The order of the low levels of two electrons on charges 3/2, 1/2 and 3/2 (isosceles triangle with apex angle 90°, R = 1.25 bohr)

Two electrons move in the continuum around fixed point charges: X(1) and X(3) are each a distance R from X(2), at an angle of 90°, where R = 1.25. In atomic units Ĥ = h₁ + h₂ + 1/r₁₂, with h = −∇²/2 − (3/2)/r_X(1) − (1/2)/r_X(2) − (3/2)/r_X(3). Energies omit the Coulomb energy among the centres, 2·(3/4)/1.25 + (9/4)/1.768 ≈ 2.473. The point group is C2v, with X(1) at (0, 0.88, −0.13), X(2) at (0, 0, 0.76) and X(3) at (0, −0.88, −0.13). Levels are numbered 1¹A₁, 2¹A₁, … in each sector. How much of their order can be proved?

Bounds are rounded outwards (lower ones down, upper ones up). Gaps come from the printed numbers.

The states of h below −0.286 are counted by the eigenvalues above 1 of its Birman–Schwinger kernel. Expanding that in 1518 Sturmians, with a bound on the rest, shows that eigenvalue number 31 is at most 0.969, so there are only 30: 13×a₁ + 7×b₂ + 7×b₁ + 3×a₂. Gaussian orbitals |i⟩ approximate those, and 3×a₁ + 2×b₂ + a₂ + b₁ more allow for correlation. Bounds on their residuals prove h ≥ Σ eᵢ|i⟩⟨i| − 0.286(1 − P), where P projects on all 37. These are the main ones used below, with their radius about the centre of charge, their mean inverse distance from each kind of centre (which shows where they sit) and their e:

orbital | √⟨r²⟩ | ⟨1/r_X(1)⟩ | ⟨1/r_X(2)⟩ | e
1a₁ | 1.14 | 1.11 | 0.95 | −2.6245
1b₂ | 1.45 | 1.13 | 0.71 | −1.9129
2a₁ | 1.94 | 0.60 | 0.81 | −1.2556
1b₁ | 2.08 | 0.56 | 0.57 | −1.1709
3a₁ | 2.9 | 0.45 | 0.44 | −0.9542
4a₁ | 2.7 | 0.51 | 0.46 | −0.7758
2b₂ | 3.6 | 0.41 | 0.36 | −0.7398

Without repulsion a configuration has its bare energy, the sum of its e. A state with an electron outside P is only known to lie above −2.6245 − 0.286 = −2.9105, a ceiling on every bound from these orbitals. Bazley's projection restores part of the repulsion: by Cauchy–Schwarz, 1/r₁₂ is at least the operator that is (Q r₁₂ Q)⁻¹ on a set Q of configurations and 0 elsewhere, so that replacement lowers every level. Here Q holds all 1369 products, and the true Ĥ in the same space gives upper bounds (24 s). Each gap is relative to the level's distance below the one-electron ion at −2.624.

level | leading configuration (uncertified) | its bare energy | lower | upper | gap
1¹A₁ | (1a₁)² 95% | −2.6245 − 2.6245 = −5.2490 | −4.481 | −4.448 | 1.8%
1³B₂ | 1a₁ 1b₂ 99% | −2.6245 − 1.9129 = −4.5374 | −4.010 | −4.001 | 0.65%
1¹B₂ | 1a₁ 1b₂ 91% | −2.6245 − 1.9129 = −4.5374 | −3.677 | −3.614 | 6.4%
1³A₁ | 1a₁ 2a₁ 96% | −2.6245 − 1.2556 = −3.8801 | −3.399 | −3.387 | 1.6%
1³B₁ | 1a₁ 1b₁ 95% | −2.6245 − 1.1709 = −3.7954 | −3.334 | −3.323 | 1.6%
2¹A₁ | 1a₁ 2a₁ 86% | −2.6245 − 1.2556 = −3.8801 | −3.323 | −3.296 | 4.0%
1¹B₁ | 1a₁ 1b₁ 87% | −2.6245 − 1.1709 = −3.7954 | −3.276 | −3.253 | 3.7%
2³A₁ | 1a₁ 3a₁ 94% | −2.6245 − 0.9542 = −3.5787 | −3.222 | −3.216 | 1.0%
3¹A₁ | 1a₁ 3a₁ 70% | −2.6245 − 0.9542 = −3.5787 | −3.191 | −3.179 | 2.2%
4¹A₁ | (1b₂)² 54% | −1.9129 − 1.9129 = −3.8258 | −3.168 | −3.132 | 7.1%
2³B₂ | 1a₁ 2b₂ 86% | −2.6245 − 0.7398 = −3.3643 | −3.062 | −3.054 | 1.9%
2¹B₂ | 1a₁ 2b₂ 77% | −2.6245 − 0.7398 = −3.3643 | −3.043 | −3.026 | 4.2%
3³A₁ | 1a₁ 4a₁ 82% | −2.6245 − 0.7758 = −3.4003 | −3.027 | −3.014 | 3.3%

The same calculation puts every other level at −2.998 or above, so exactly 7·1 + 6·3 = 25 states lie lower, counting each level's spin and spatial degeneracy. The proved order is 1¹A₁ < 1³B₂ < 1¹B₂ < 1³A₁ < {1³B₁, 2¹A₁} < 1¹B₁ < 2³A₁ < 3¹A₁ < 4¹A₁ < 2³B₂ < {2¹B₂, 3³A₁}, with overlapping enclosures in braces. Repulsion puts 3¹A₁ below 4¹A₁, although 1a₁ 3a₁ starts 0.2471 above (1b₂)².

Separate Temple–Lehmann bounds with correlated Gaussians narrow 1¹A₁ to [−4.45224691, −4.45224304], 1³B₂ to [−4.00255721, −4.00255179] and 1¹B₂ to [−3.6237785, −3.6237618].

Where one configuration makes up at least half of both a triplet and a singlet of the same symmetry, the best of these enclosures test Hund's rule. The means are those of the pure configuration in each spin:

configuration | levels | ⟨r₁₂⟩ | ⟨1/r₁₂⟩ | singlet − triplet | lower level
1a₁ 1b₂ | 1³B₂, 1¹B₂ | 2.05, 1.29 | 0.553, 1.04 | [0.37877329, 0.37879541] | triplet
1a₁ 2a₁ | 1³A₁, 2¹A₁ | 2.23, 1.92 | 0.523, 0.681 | [0.064, 0.103] | triplet
1a₁ 1b₁ | 1³B₁, 1¹B₁ | 2.32, 2.06 | 0.503, 0.628 | [0.047, 0.081] | triplet
1a₁ 3a₁ | 2³A₁, 3¹A₁ | 2.97, 2.91 | 0.390, 0.470 | [0.025, 0.043] | triplet
1a₁ 2b₂ | 2³B₂, 2¹B₂ | 3.50, 3.48 | 0.342, 0.384 | [0.011, 0.036] | triplet